A two-electron CdTe quantum dot in a magnetic field

Two electrons move in a continuous plane with ħω₀ = 3 meV of parabolic confinement and a perpendicular field of 2 T. CdTe is modelled by one band with m* = 0.096, dielectric constant 10.2 and |g*| = 1.6, taking 1 hartree = 27211.4 meV and μ_B = 0.057884 meV/T as exact. Is the ground state a singlet or a triplet?

Bounds on ε, on energies and on the fields at which levels change order are rounded outwards (lower ones down, upper ones up). Percentages come from the printed bounds.

In meV, ½ħω_c = 0.057884 × 2/0.096 = 1.20592, ħω = √(3² + 1.20592²) = 3.23330, and the effective hartree is 27211.4 × 0.096/10.2² = 25.1086. So the relative motion is p² + r²/4 + λ/r with λ = √(25.1086/3.23330) = 2.78669. If λ/r raises its lowest level of angular momentum m by ε, the energy is 3.23330(2 + m + ε) − 1.20592m, less 1.6 × 0.057884 × 2 = 0.18523 for the triplets of odd m. Only m ≥ 0 can win.

In the free state, Bazley gives ε ≥ min(λ/⟨r⟩, 2), and first order ε ≤ λ⟨r⟩/(2m + 1). The tangent 1/r ≥ 3/2a − r²/2a³ leaves an oscillator.
m | ⟨r⟩ | Bazley | a | tangent | first order
0 | √(π/2) | 2.000 | 2 | 2.0900 + 1(√0.3033 − 1), so 1.640 | 3.493
1 | (3/2)√(π/2) | 1.482 | 2.3 | 1.8174 + 2(√0.5419 − 1), so 1.289 | 1.747
2 | (15/8)√(π/2) | 1.185 | 2.7 | 1.5482 + 3(√0.7168 − 1), so 1.088 | 1.310

Now let f be that state times n powers of r. Rayleigh–Ritz gives upper bounds, and the inner projection λ/r ≥ λ|g⟩⟨g|r|g⟩⁻¹⟨g|, on the functions g = (free Hamiltonian − energy)f, gives lower ones.
m | at λ = 0 | simple bounds | n = 8
0 | 6.467 | [12.933, 17.761] | [13.57215, 13.57216]
1 | 8.309 | [13.100, 13.958] | [13.29426, 13.29427]
2 | 10.521 | [14.352, 14.757] | [14.50569, 14.50570]
The tangent at a = 3 puts m = 3 above 15.456 even with the Zeeman term, and rises by about 1.7 for each further m. So the ground state is the m = 1 triplet, with the m = 0 singlet 0.27788 to 0.27790 meV higher. Of the listed m, the simple bounds would leave m = 0 and 1 open.

The first five m have these energies at other fields, where a higher m may lie lower.
B (T) | ħω | λ | m = 0 | m = 1 | m = 2 | m = 3 | m = 4
0 | √(9 + 0²) = 3.000 | 2.893 | [12.774, 12.775] | [13.783, 13.784] | [15.829, 15.830] | [18.270, 18.271] | [20.895, 20.896]
0.5 | √(9 + 0.3015²) = 3.015 | 2.886 | [12.826, 12.827] | [13.493, 13.494] | [15.297, 15.298] | [17.403, 17.404] | [19.787, 19.788]
1 | √(9 + 0.6030²) = 3.060 | 2.865 | [12.980, 12.981] | [13.320, 13.321] | [14.904, 14.905] | [16.702, 16.703] | [18.873, 18.874]
3 | √(9 + 1.809²) = 3.503 | 2.677 | [14.483, 14.484] | [13.633, 13.634] | [14.551, 14.552] | [15.354, 15.355] | [16.918, 16.919]
4 | √(9 + 2.412²) = 3.849 | 2.554 | [15.636, 15.637] | [14.254, 14.255] | [14.941, 14.942] | [15.360, 15.361] | [16.738, 16.739]
6 | √(9 + 3.618²) = 4.700 | 2.311 | [18.405, 18.406] | [16.049, 16.050] | [16.414, 16.415] | [16.213, 16.214] | [17.371, 17.372]

These selected pairs of levels provably change order:
m | n | between (T) | width/upper end | time
0 and 1 | 2 | 1.26 and 2.50 | 50% | 0.40 s
0 and 1 | 3 | 1.5398 and 1.5409 | 0.071% | 0.25 s
0 and 1 | 4 | 1.54024 and 1.54026 | 0.0013% | 0.23 s
1 and 3 | 8 | 6.42607 and 6.42608 | 0.00016% | 0.25 s
1 and 2 | 8 | 10.89518 and 10.89519 | 9.2×10⁻⁵% | 0.32 s